Order of two Bloch levels at Z in an orthorhombic lattice with space group Pbcn

A particle in the infinite continuum has H = −∇² + V, with

V = −0.6 C₁ + 0.8 C₂ + 0.5 C₃
C₁ = cos x cos y
C₂ = cos x sin y sin z
C₃ = sin x sin 2y cos z

The coordinates are the phases bᵢ·r of the cell's reciprocal basis, so ∇² = ∂x² + 1.5∂y² + 2∂z², with energies in units of ħ²b₁²/2m. Reciprocal vectors G = (h, j, l) have integer entries, and |G|² = h² + 1.5j² + 2l².

At Bloch vector k = (0, 0, 1/2), sector A is even under (x, y, z) → (−x + π, y + π, z), and odd under (−x, −y, −z). Sector B is even under (−x, y, −z + π), and odd under (−x + π, y + π, z). Bound their lowest levels, E_A and E_B, and Δ = E_B − E_A.

Bounds and percentage ranges are rounded outwards (lower limits down, upper ones up), and each term in a sum's upper bound is rounded up. Percentages, and bounds on Δ for this V, come from the printed numbers.

Term by term V ≥ −(0.6×1 + 0.8×1 + 0.5×1) = −1.9, and subdividing the cell proves V ≥ v = −1.01.

Sector A has symmetrized waves of kinetic energy 0.5, 1.5, 3, …, of which nine are needed.

function | kinetic energy t | mean square
f₁ = sin(z/2) | 0.5 | 1/2
f₂ = cos x sin(y + z/2) | 3 | 1/4
f₃ = cos x sin(y − z/2) | 3 | 1/4
f₄ = cos x sin(y + 3z/2) | 7 | 1/4
f₅ = cos x sin(y − 3z/2) | 7 | 1/4
f₆ = sin x cos(2y + z/2) | 7.5 | 1/4
f₇ = sin x cos(2y − z/2) | 7.5 | 1/4
f₈ = sin x cos(2y + 3z/2) | 11.5 | 1/4
f₉ = sin x cos(2y − 3z/2) | 11.5 | 1/4

C₁f₁ = (1/2) f₂ − (1/2) f₃
C₂f₁ = (1/4) f₂ + (1/4) f₃ − (1/4) f₄ − (1/4) f₅
C₃f₁ = (1/4) f₆ − (1/4) f₇ − (1/4) f₈ + (1/4) f₉
Vf₁ = −0.1 f₂ + 0.5 f₃ − 0.2 f₄ − 0.2 f₅ + 0.125 f₆ − 0.125 f₇ − 0.125 f₈ + 0.125 f₉

So f₁ has energy θ = 0.5, and squared couplings (after normalization) w₂ = 0.1²/2 = 0.005, w₃ = 0.5²/2 = 0.125, w₄ = 0.2²/2 = 0.02, w₅ = 0.2²/2 = 0.02, w₆ = 0.125²/2 = 0.0078125, w₇ = 0.125²/2 = 0.0078125, w₈ = 0.125²/2 = 0.0078125 and w₉ = 0.125²/2 = 0.0078125. Orthogonal to f₁, H ≥ t + v ≥ 1.5 − 1.01 = 0.49. By the Schur complement, any E below 0.49 with Σ w/(t + v − E) ≤ θ − E is a lower bound. At E = 0.406 the sum is 0.13/1.584 + 0.04/5.584 + 0.015625/6.084 + 0.015625/10.084 ≤ 0.0821 + 0.0072 + 0.0026 + 0.0016 = 0.0935, and θ − E = 0.094, so E_A ≥ 0.406. Temple's inequality gives nothing from f₁, since 0.49, the bound on the sector's second level, doesn't exceed θ. V averages 0 in f₃, so f₁ + u f₃ has energy (0.5 + 0.5 u + 1.5 u²)/(1 + 0.5 u²), and u = −0.2 gives E_A ≤ 0.451.

Sector B starts at t = 1.5, 2, 2, …, of which 13 are needed.

function | t | mean square
g₁ = cos x cos(z/2) + cos x sin(z/2) | 1.5 | 1/2
g₂ = cos(y + z/2) − sin(y − z/2) | 2 | 1
g₃ = sin(y + z/2) + cos(y − z/2) | 2 | 1
g₄ = cos 2x cos(y + z/2) − cos 2x sin(y − z/2) | 6 | 1/2
g₅ = cos 2x sin(y + z/2) + cos 2x cos(y − z/2) | 6 | 1/2
g₆ = cos(y + 3z/2) + sin(y − 3z/2) | 6 | 1
g₇ = sin(y + 3z/2) − cos(y − 3z/2) | 6 | 1
g₈ = cos 2x cos(y + 3z/2) + cos 2x sin(y − 3z/2) | 10 | 1/2
g₉ = cos 2x sin(y + 3z/2) − cos 2x cos(y − 3z/2) | 10 | 1/2
g₁₀ = sin 2x sin(2y + z/2) − sin 2x cos(2y − z/2) | 10.5 | 1/2
g₁₁ = sin 2x cos(2y + z/2) + sin 2x sin(2y − z/2) | 10.5 | 1/2
g₁₂ = sin 2x sin(2y + 3z/2) + sin 2x cos(2y − 3z/2) | 14.5 | 1/2
g₁₃ = sin 2x cos(2y + 3z/2) − sin 2x sin(2y − 3z/2) | 14.5 | 1/2

C₁g₁ = (1/4) g₂ + (1/4) g₃ + (1/4) g₄ + (1/4) g₅
C₂g₁ = −(1/8) g₂ + (1/8) g₃ − (1/8) g₄ + (1/8) g₅ − (1/8) g₆ − (1/8) g₇ − (1/8) g₈ − (1/8) g₉
C₃g₁ = (1/8) g₁₀ + (1/8) g₁₁ + (1/8) g₁₂ − (1/8) g₁₃
Vg₁ = −0.25 g₂ − 0.05 g₃ − 0.25 g₄ − 0.05 g₅ − 0.1 g₆ − 0.1 g₇ − 0.1 g₈ − 0.1 g₉ + 0.0625 g₁₀ + 0.0625 g₁₁ + 0.0625 g₁₂ − 0.0625 g₁₃

Here θ = 1.5, and w₂ = 0.25²×2 = 0.125, w₃ = 0.05²×2 = 0.005, w₄ = 0.25² = 0.0625, w₅ = 0.05² = 0.0025, w₆ = 0.1²×2 = 0.02, w₇ = 0.1²×2 = 0.02, w₈ = 0.1² = 0.01, w₉ = 0.1² = 0.01, w₁₀ = 0.0625² = 1/256, w₁₁ = 0.0625² = 1/256, w₁₂ = 0.0625² = 1/256 and w₁₃ = 0.0625² = 1/256. E must stay below 2 − 1.01 = 0.99. At E = 0.79 the sum is 0.13/0.2 + 0.105/4.2 + 0.02/8.2 + 0.0078125/8.7 + 0.0078125/12.7 ≤ 0.650 + 0.025 + 0.003 + 0.001 + 0.001 = 0.680, and θ − E = 0.71, so E_B ≥ 0.79. Temple fails, as 0.99 ≤ θ. V averages 0 in g₂, so g₁ + u g₂ has energy (1.5 − u + 4 u²)/(1 + 2 u²), and u = 0.37 gives E_B ≤ 1.32.

So far 0.339 ≤ Δ ≤ 0.914, which already puts A lower. Now let P project on a sector's n functions of least kinetic energy, listed above or not. Ritz's upper bound ignores the rest. Schur's lower bound keeps the couplings to them, but lowers V to −1.01 among them. Aronszajn's lowers W = V + 1.01 ≥ 0 to WP(PWP)⁻¹PW, and also bounds the second level, which Temple's inequality needs.

sector | n | Ritz (upper) | Schur | Aronszajn | Temple | (upper − best lower)/splitting | time
A | 1 | 0.500 | 0.406 | 0.414 | no bound | 10% | 4 ms
A | 4 | 0.450 | 0.436 | 0.437 | 0.376 | 1.5% | 4 ms
A | 9 | 0.449 | 0.437 | 0.437 | 0.377 | 1.4% | 5 ms
A | 23 | 0.4402 | 0.4385 | 0.4385 | 0.4249 | 0.20% | 6 ms
A | 52 | 0.4387089 | 0.4387012 | 0.4387013 | 0.4385542 | 0.00090% | 14 ms
B | 1 | 1.50 | 0.79 | 0.90 | no bound | 71% | 4 ms
B | 3 | 1.312 | 1.278 | 1.280 | 1.075 | 3.8% | 4 ms
B | 7 | 1.310 | 1.280 | 1.281 | 1.105 | 3.4% | 5 ms
B | 16 | 1.2895 | 1.2852 | 1.2853 | 1.2342 | 0.50% | 5 ms
B | 39 | 1.28577 | 1.28566 | 1.28566 | 1.28315 | 0.013% | 10 ms
B | 89 | 1.28566730 | 1.28566685 | 1.28566685 | 1.28564831 | 5.3×10⁻⁵% | 28 ms

Hence 0.84695795 ≤ Δ ≤ 0.84696600, and A is lower. Among all the levels at this k (uncertified), E_A is shared by bands 1 and 2 and E_B is shared by bands 3 and 4.

First-order perturbation theory gives Δ = 1. Second order gives 0.5 − 0.13/2.5 − 0.04/6.5 − 0.015625/7 − 0.015625/11 ≈ 0.438194 for A, which is provably too low, by 0.059% to 0.061% of |Δ|. For B it gives 1.5 − 0.13/0.5 − 0.105/4.5 − 0.02/8.5 − 0.0078125/9 − 0.0078125/13 ≈ 1.212845, which is provably too low, by about 8.6% of |Δ|.

By Hellmann–Feynman, ⟨C⟩ is a level's slope in that term's amplitude. Every term has mean 0 in f₁ and g₁. The means in the converged states are uncertified, and the last column is proved.

term | mean in state A | in state B | Δ without the term
C₁ | 0.12 | 0.37 | [0.938, 0.939]
C₂ | −0.05 | −0.15 | [0.887, 0.888]
C₃ | −0.01 | −0.01 | [0.845, 0.846]